Ternary alloy on the ABC-stacked kagome lattice: how to share the energy among clusters

The infinite ABC-stacked kagome lattice has sites (3,0,0), (1,1,0), (0,1,1), repeated with periods (2,0,1), (0,2,−1) and (−2,2,1), with metric R² = x² + xy + y² + 4z². Each site holds an atom X, Y or Z. An X or Y has the energy −μ, and a pair of them has V, labelled by its symmetry class and species. Z has no energy.

class | R² | example | pairs per site
1 | 3 | (3,0,0) to (1,1,0) | 2
2 | 5 | (1,1,0) to (0,1,1) | 2

Bound the ground-state energy per site, E₀, for (V₁_XX, V₁_YY, V₁_XY, V₂_XX, V₂_YY, V₂_XY, μ_X, μ_Y) = (4, 3, 1, 2, 1, 1, 6, 7), (4, −1, −2, 2, 3, 2, 10, 4) and (4, 3, 1, −2, 1, 2, 2, 4).

With θ and P the fractions of sites and of ordered pairs that hold those species, the energy per site is E = 2V₁_XX P₁_XX + 2V₁_YY P₁_YY + 4V₁_XY P₁_XY + 2V₂_XX P₂_XX + 2V₂_YY P₂_YY + 4V₂_XY P₂_XY − μ_X θ_X − μ_Y θ_Y. If a cluster's energy ε averages to E over its symmetry images, then E₀ ≥ min ε. Equal shares divide each coefficient by the number of such terms in the cluster. Optimized shares, from a linear program, move weight between terms that are congruent under the lattice's symmetries. Consistent marginals also allow differences of congruent products that are not in H, which average to zero too. Every bound is checked exactly on all states. The clusters need not be nested, and a site's letter also stands for its value.

sites | cluster | terms in θ_X, θ_Y, P₁_XX, P₁_YY, P₁_XY, P₂_XX, P₂_YY, P₂_XY | states up to symmetry
4 | a (2,−1,0), b (1,1,0), c (1,−1,1), d (0,1,1) | 4, 4, 2, 2, 4, 2, 2, 4 | 27
6 | a (1,1,0), b (−1,2,0), c (0,3,0), d (0,1,1), e (1,2,1), f (−1,3,1) | 6, 6, 6, 6, 12, 6, 6, 12 | 92
7 | a (0,3,0), b (1,−1,1), c (−1,0,1), d (0,1,1), e (1,2,1), f (−1,3,1), g (0,−1,2) | 7, 7, 6, 6, 12, 4, 4, 8 | 648

The 4-site cluster can be checked by hand. The table below lists its states up to symmetry, with their sums of the terms in θ_X, θ_Y, P₁_XX, P₁_YY, P₁_XY, P₂_XX, P₂_YY, P₂_XY, and their energies.
For (4, 3, 1, 2, 1, 1, 6, 7), equal shares for (θ_X, θ_Y, P₁_XX, P₁_YY, P₁_XY, P₂_XX, P₂_YY, P₂_XY) are (−3/2, −7/4, 4, 3, 1, 2, 1, 1), which gives ε₁ ≥ −7/2.
For (4, −1, −2, 2, 3, 2, 10, 4), equal shares are (−5/2, −1, 4, −1, −2, 2, 3, 2), which gives ε₂ ≥ −7.
For (4, 3, 1, −2, 1, 2, 2, 4), equal shares are (−1/2, −1, 4, 3, 1, −2, 1, 2), which gives ε₃ ≥ −3.

abcd | sums of its terms | 4ε₁ | 2ε₂ | 2ε₃
ZZZZ | 0, 0, 0, 0, 0, 0, 0, 0 | 0 | 0 | 0
ZZZX | 1, 0, 0, 0, 0, 0, 0, 0 | −6 | −5 | −1
ZZZY | 0, 1, 0, 0, 0, 0, 0, 0 | −7 | −2 | −2
ZZXX | 2, 0, 1, 0, 0, 0, 0, 0 | 4 | −2 | 6
ZZXY | 1, 1, 0, 0, 1, 0, 0, 0 | −9 | −11 | −1
ZZYY | 0, 2, 0, 1, 0, 0, 0, 0 | −2 | −6 | 2
ZXZX | 2, 0, 0, 0, 0, 1, 0, 0 | −4 | −6 | −6
ZXZY | 1, 1, 0, 0, 0, 0, 0, 1 | −9 | −3 | 1
ZXXZ | 2, 0, 0, 0, 0, 0, 0, 0 | −12 | −10 | −2
ZXXX | 3, 0, 1, 0, 0, 1, 0, 0 | 6 | −3 | 1
ZXXY | 2, 1, 0, 0, 1, 0, 0, 1 | −11 | −12 | 2
ZXYZ | 1, 1, 0, 0, 0, 0, 0, 0 | −13 | −7 | −3
ZXYX | 2, 1, 0, 0, 1, 1, 0, 0 | −7 | −12 | −6
ZXYY | 1, 2, 0, 1, 0, 0, 0, 1 | −4 | −7 | 5
ZYZY | 0, 2, 0, 0, 0, 0, 1, 0 | −10 | 2 | −2
ZYXX | 2, 1, 1, 0, 0, 0, 0, 1 | 1 | 0 | 8
ZYXY | 1, 2, 0, 0, 1, 0, 1, 0 | −12 | −7 | −1
ZYYZ | 0, 2, 0, 0, 0, 0, 0, 0 | −14 | −4 | −4
ZYYX | 1, 2, 0, 0, 1, 0, 0, 1 | −12 | −9 | 1
ZYYY | 0, 3, 0, 1, 0, 0, 1, 0 | −5 | −2 | 2
XXXX | 4, 0, 2, 0, 0, 2, 0, 0 | 24 | 4 | 4
XXXY | 3, 1, 1, 0, 1, 1, 0, 1 | 7 | −5 | 5
XXYY | 2, 2, 1, 1, 0, 0, 0, 2 | 10 | 0 | 16
XYXY | 2, 2, 0, 0, 2, 1, 1, 0 | −6 | −12 | −4
XYYX | 2, 2, 0, 0, 2, 0, 0, 2 | −10 | −14 | 6
XYYY | 1, 3, 0, 1, 1, 0, 1, 1 | −3 | −7 | 7
YYYY | 0, 4, 0, 2, 0, 0, 2, 0 | 4 | 0 | 8

For (4, 3, 1, 2, 1, 1, 6, 7), take species Y at (1,0,2); species X at (1,1,0); otherwise species Z, with periods (2,0,1), (0,2,−1), (−2,2,1) (3-site cell). Its moments (θ_X, θ_Y, P₁_XX, P₁_YY, P₁_XY, P₂_XX, P₂_YY, P₂_XY) are (1/3, 1/3, 0, 0, 1/6, 0, 0, 1/6), so E₀ ≤ −3. The table gives a lowest state of each cluster under equal shares, and its lower bounds. Gaps, in brackets, are relative to the ordering energy (a uniformly random configuration’s energy minus this one’s), −11/9 + 3 = 16/9. Consistent marginals gain nothing over optimized shares on these clusters. An entry “same” repeats the bound to its left.

sites | lowest state | equal | optimized
4 | ZYYZ | −7/2 (28%) | same
6 | ZXYYXZ | −3 | same
7 | YZYXZYY | −67/21 (11%) | −3

So E₀ = −3. On 7 sites equal shares pick YZYXZYY, which, averaged over the cluster's symmetries, gives ⟨dˣ⟩ = 1 but ⟨aˣ⟩ = 0 (aˣ is 1 if a holds X, and otherwise 0), although these are congruent.

For (4, −1, −2, 2, 3, 2, 10, 4), take species Y at (0,3,0), (1,0,2); species X at (1,1,0), (1,2,1); otherwise species Z, with periods (2,2,0), (−2,4,0), (0,2,2) (6-site cell). Its moments are (1/3, 1/3, 0, 1/6, 1/6, 1/6, 0, 1/12), so E₀ ≤ −5. Gaps, in brackets, are relative to the ordering energy, −26/9 + 5 = 19/9.

sites | lowest state | equal | optimized | marginals
4 | XYYX | −7 (95%) | same | same
6 | ZZXXYY | −5 | same | same
7 | ZXYYXYZ | −166/21 (138%) | −106/21 (2.3%) | −5

So E₀ = −5. On 7 sites equal shares pick ZXYYXYZ, which gives ⟨dʸ⟩ = 1 but ⟨aʸ⟩ = 0. On 7 sites optimized shares still allow ZZZXYYX (2/21), ZZZXYYY (4/21), ZXYYXYZ (2/21), ZYYXYYZ (1/21), XXYYXYX (2/7) and YZXZZXY (2/7), which give ⟨aˣdʸ⟩ = 2/7 but ⟨aʸdˣ⟩ = 2/21.

For (4, 3, 1, −2, 1, 2, 2, 4), take species Y at (0,1,1), (1,0,2); species X at (0,3,0), (1,2,1); otherwise species Z, with periods (2,2,0), (−2,4,0), (0,2,2) (6-site cell). Its moments are (1/3, 1/3, 0, 0, 1/6, 1/6, 1/6, 0), so E₀ ≤ −5/3. Gaps, in brackets, are relative to the ordering energy, 2/3 + 5/3 = 7/3. Consistent marginals gain nothing over optimized shares on these clusters.

sites | lowest state | equal | optimized
4 | ZXZX | −3 (57%) | same
6 | ZZXYZX | −5/3 | same
7 | XZXZZXX | −22/7 (63%) | −5/3

So E₀ = −5/3. On 7 sites equal shares pick XZXZZXX, which gives ⟨bˣ⟩ = 1/2 but ⟨aˣ⟩ = 1.

The linear programs for the two largest clusters took 0.04 s on 6 sites and 0.2 s on 7 sites.